Ground state of 25 particles with the inverse-cube repulsion 1/r³ in a hard-walled disc

25 identical classical particles are confined to the disc ρ ≤ 1 in 2 dimensions. Each of the 300 pairs adds v = 1/r³, with r the straight-line distance. Enclose the lowest energy E₀ over all configurations.

Bounds, including the cost of any other n, are rounded outwards (lower ones down, upper ones up). Gaps come from the printed bounds.

The tangent in r² at r = 1.44 gives v ≥ 0.83724 − 0.24226r² (rounded outwards). All points lie in a ball of squared radius 1, so Σ_pairs r² ≤ 625, and E₀ ≥ 99. A regular 25-gon at ρ = 1 has the distances 0.251, 0.497, 0.736, 0.964, 1.176, 1.369, 1.541, 1.689, 1.81, 1.902, 1.965, 1.996. Unrounded, they give v = 63.5, 8.13, 2.51, 1.12, 0.616, 0.390, 0.273, 0.208, 0.169, 0.145, 0.132, 0.126, so E₀ ≤ 1933.

The best of 600 numerical descents (8 mirror lines), with its particles grouped by ρ, and with distances and energies from the unrounded positions:
particles | ρ | azimuths φ (°) | nearest r | Σv within
1 | 0 | – | 0.553 | 0
8 | 0.553 | 34 79 124 169 214 259 304 349 | 0.423 | 132.97
16 | 1 | 0 22 45 67 90 112 135 157 180 202 225 247 270 292 315 337 | 0.388 | 331.56
Pairs between rows add 47.41 (1 with 2), 16.00 (1 with 3), 285.67 (2 with 3). The total, verified and rounded up, gives E₀ ≤ 813.61.

Let K(x, x′) = Σ_m K_m(ρ, ρ′) cos m(φ − φ′). If each K_m is a positive semidefinite form in a few functions of ρ, then Σ_ij K, with i = j included, is a sum of squares. Subtracting it and sharing the one-body terms among the pairs gives E₀ ≥ 300 min [v − 2K(x, x′) + W(x) + W(x′)] with W = −K(x, x)/24. With functions adapted to the trial configuration above, a semidefinite program picks K at sampled positions, and the minimum is then bounded rigorously on small cells that cover all positions. Its dual, the relaxed optimum, is a pair distribution that no configuration need have. The table gives its (uncertified) particle count and mean ρ in zones cut midway between the rows above. Gaps are relative to 25a|v′(a)| = 1284, with a = 0.388 the median nearest distance.
functions for m = 0, 1, … | relaxed optimum | lower bound | gap | seconds
3 2 2 1 1 | 1.01 at 0.22, 1.27 at 0.37, 22.72 at 0.99 | 397 | 32% | 5.9
4 3 2 2 2 1 1 1 | 0.95 at 0.21, 5.04 at 0.48, 19.01 at 1 | 639 | 14% | 6.7
6 5 4 3 3 3 2 2 1 1 1 1 | 1 at ≈0, 7.17 at 0.54, 16.83 at 1 | 785.1 | 2.2% | 8.4
8 6 6 5 5 5 4 4 3 3 3 2 2 1 1 1 1 1 | 1.05 at 0.02, 7.87 at 0.55, 16.08 at 1 | 812.05 | 0.12% | 12
10 9 8 8 7 7 6 6 6 5 5 4 4 4 3 3 3 2 2 2 1 1 1 1 | 1 at ≈0, 7.96 at 0.55, 16.04 at 1 | 812.59 | 0.079% | 22

A harmonic costs nothing on a thin ring where its own sum vanishes. On the trial's largest row, the unrounded angles give Σ_ij cos m(φ − φ′) = 0, 0, 0, 0, 0, 0, 0, 0.03, 0, 0, 0, 0, 0, 0 for m = 1 to 14. Most of the best kernel's gap of 1.02 is lost in passing from sampled positions to whole cells.

The number n of particles with ρ < 0.28125 is 1 in the trial and 1 in the best kernel's relaxed optimum. Once n is fixed, pairs with two, one or no particles there can have separate minima. For n = 1 a new kernel gives 24 × 2.64326 + 276 × 2.71448 ≥ 812.63. One more kernel is made for n = 0 and one for n = 2 to 25 together (92 s in all), and each n takes the best bound from any kernel, the earlier ones included:
n | E, at least
0 | 826.44
1 | 812.63
2 | 815.61
3 | 820.92
4 to 25 | 826.04
Every ground state thus has n = 1, and any other n costs at least 2 more. In all, 812.63 ≤ E₀ ≤ 813.61, a gap of 0.076% against the tangent's 56%.